A two-dimensional donor in a disc with a magnetic field: hypervirial bounds

In effective atomic units, H = ½(−i∇ + A)² − 1/r acts in the 2D continuum region r < 2, with ψ = 0 at r = 2. The vector potential A_φ = r describes a uniform field B = 2. States go as e^(imφ). Use moments of the density to locate E, the lowest level with m = −3, and its force on the wall at r = R = 2, meaning −∂E/∂R at fixed potential. Levels are counted within that sector.

Bounds, including intermediate ones, are rounded outwards (lower ones down, upper ones up), and the e at which the search starts is rounded down. Gaps come from the printed numbers.

Here ½(m/r + A_φ)² = 4.5/r² − 3 + ½r². With r = 2x and e = 8E, u = √r × (radial function) obeys −u″ + Qu = eu, where Q = (35/4)/x² − 4/x − 24 + 16x². Let ∫u² dx = 1 and w = u′(1)². For g(0) = 0, the commutator with g∂ + ∂g gives ⟨Dg⟩ = g(1)w, where Dg = ½g‴ + 2(e − Q)g′ − Q′g. So
  g = x: w = 2e + 4⟨1/x⟩ + 48 − 64⟨x²⟩
  g = x²: w = 4e⟨x⟩ − (35/2)⟨1/x⟩ + 12 + 96⟨x⟩ − 96⟨x³⟩
  g = x³: w = 6e⟨x²⟩ − 32 + 20⟨x⟩ + 144⟨x²⟩ − 128⟨x⁴⟩
  g = x⁴: w = 8e⟨x³⟩ − (81/2)⟨x⟩ + 28⟨x²⟩ + 192⟨x³⟩ − 160⟨x⁵⟩
  g = x⁵: w = 10e⟨x⁴⟩ − 40⟨x²⟩ + 36⟨x³⟩ + 240⟨x⁴⟩ − 192⟨x⁶⟩
  g = x⁶: w = 12e⟨x⁵⟩ − (55/2)⟨x³⟩ + 44⟨x⁴⟩ + 288⟨x⁵⟩ − 224⟨x⁷⟩
  g = x⁷: w = 14e⟨x⁶⟩ + 52⟨x⁵⟩ + 336⟨x⁶⟩ − 256⟨x⁸⟩
  g = x⁸: w = 16e⟨x⁷⟩ + (91/2)⟨x⁵⟩ + 60⟨x⁶⟩ + 384⟨x⁷⟩ − 288⟨x⁹⟩
If Dg > 0 inside and g(1) ≤ 0, the two sides have opposite signs, so no level has that e. Dg is linear in e, so checking two energies excludes all between. The windows below are placed knowing the levels, from local-energy bounds.

The terms −3 + ½r² are at least −3. Removing the wall at r = 2 lowers every level, to the Coulomb level n = 3 + 1/2 = 7/2, so E ≥ −1²/(2·3.5²) − 3 ≥ −3.041. The search therefore starts at e = −25.

g = x − 2x² + x³ has g(1) = 0 and
  x·Dg = e(2x − 8x² + 6x³) + 39 − 8x − 172x² + 80x³ + 192x⁴ − 128x⁵.
At e = −25 that is 39 − 58x + 28x² − 70x³ + 192x⁴ − 128x⁵, whose coefficients of x^j(1 − x)^(5 − j) are 39, 137, 186, 56, 99, 3.
At e = −4 that is 39 − 16x − 140x² + 56x³ + 192x⁴ − 128x⁵, which stays above 1.9 on 0 < x < 1, coming closest near x = 0.81.
This excludes −25 ≤ e ≤ −4.

g = x − 3x³ + 2x⁴ has g(1) = 0 and
  x·Dg = e(2x − 18x³ + 16x⁴) + 4 + 144x − 141x² − 440x³ + 384x⁴ + 384x⁵ − 320x⁶.
At e = −4 that is 4 + 136x − 141x² − 368x³ + 320x⁴ + 384x⁵ − 320x⁶, which stays above 3.9 on 0 < x < 1, coming closest near x = 0.
At e = 2 that is 4 + 148x − 141x² − 476x³ + 416x⁴ + 384x⁵ − 320x⁶, which stays above 0.53 on 0 < x < 1, coming closest near x = 0.77.
This excludes −4 ≤ e ≤ 2.

g = x − 7x² + 29x³ − 55x⁴ + 45x⁵ − 13x⁶ has g(1) = 0 and
  x·Dg = e(2x − 28x² + 174x³ − 440x⁴ + 450x⁵ − 156x⁶) + 253/2 − 964x + (4271/2)x² + 772x³ − (15821/2)x⁴ + 6516x⁵ + 5056x⁶ − 8640x⁷ + 2912x⁸.
At e = 2 that is 253/2 − 960x + (4159/2)x² + 1120x³ − (17581/2)x⁴ + 7416x⁵ + 4744x⁶ − 8640x⁷ + 2912x⁸, which stays above 4 on 0 < x < 1, coming closest near x = 0.33.
At e = 9 that is 253/2 − 946x + (3767/2)x² + 2338x³ − (23741/2)x⁴ + 10566x⁵ + 3652x⁶ − 8640x⁷ + 2912x⁸, which stays above 0.75 on 0 < x < 1, coming closest near x = 0.68.
This excludes 2 ≤ e ≤ 9.

g = 6x − 94x² + 630x³ − 2229x⁴ + 4365x⁵ − 4726x⁶ + 2644x⁷ − 596x⁸ has g(1) = 0 and
  x·Dg = e(12x − 376x² + 3780x³ − 17832x⁴ + 43650x⁵ − 56712x⁶ + 37016x⁷ − 9536x⁸) + 1669 − 21000x + (187701/2)x² − 146676x³ − 131839x⁴ + 759016x⁵ − 894078x⁶ + 14544x⁷ + 829760x⁸ − 676864x⁹ + 171648x¹⁰.
At e = 31 that is 1669 − 20628x + (164389/2)x² − 29496x³ − 684631x⁴ + 2112166x⁵ − 2652150x⁶ + 1162040x⁷ + 534144x⁸ − 676864x⁹ + 171648x¹⁰, which stays above 0.67 on 0 < x < 1, coming closest near x = 0.74.
At e = 41 that is 1669 − 20508x + (156869/2)x² + 8304x³ − 862951x⁴ + 2548666x⁵ − 3219270x⁶ + 1532200x⁷ + 438784x⁸ − 676864x⁹ + 171648x¹⁰, which stays above 0.55 on 0 < x < 1, coming closest near x = 0.47.
This excludes 31 ≤ e ≤ 41.

Local-energy bounds show that the lowest level is the only one between e = 9 and 31, with the next Δ ≈ 52.2 higher. For each degree of g, linear programs extend chains of excluded windows inwards from those two values until the steps become small, each aimed part of the way to the known level and checked exactly. On what is left, any g with g(1) = 1 puts w between the extremes of Dg.
degree | new windows | e ≥ | e ≤ | gap/Δ | w ≥ | w ≤ | seconds
4 | 0 | 9 | 31 | 0.42 | 42 | 91 | 0.06
6 | 3 | 12 | 31 | 0.36 | 49 | 91 | 0.1
8 | 9 | 16.0 | 19.5 | 0.067 | 58.4 | 65.7 | 0.2
10 | 11 | 17.35 | 17.78 | 0.0082 | 61.21 | 62.10 | 0.4
12 | 10 | 17.513 | 17.552 | 7.5e-4 | 61.547 | 61.629 | 0.5
14 | 12 | 17.5335 | 17.5364 | 5.6e-5 | 61.5895 | 61.5955 | 0.7
The best of these give 2.19168 ≤ E ≤ 2.19205, and the force w/(2R³) = w/16 lies between 3.84934 and 3.84972.

The eigenfunction has e ≈ 17.53, ⟨1/x⟩ ≈ 1.629, ⟨x⟩ ≈ 0.6472 and ⟨x²⟩ ≈ 0.4374 (uncertified), so the first relation reads w ≈ 35.06 + 6.52 + 48.00 − 27.99 ≈ 61.6.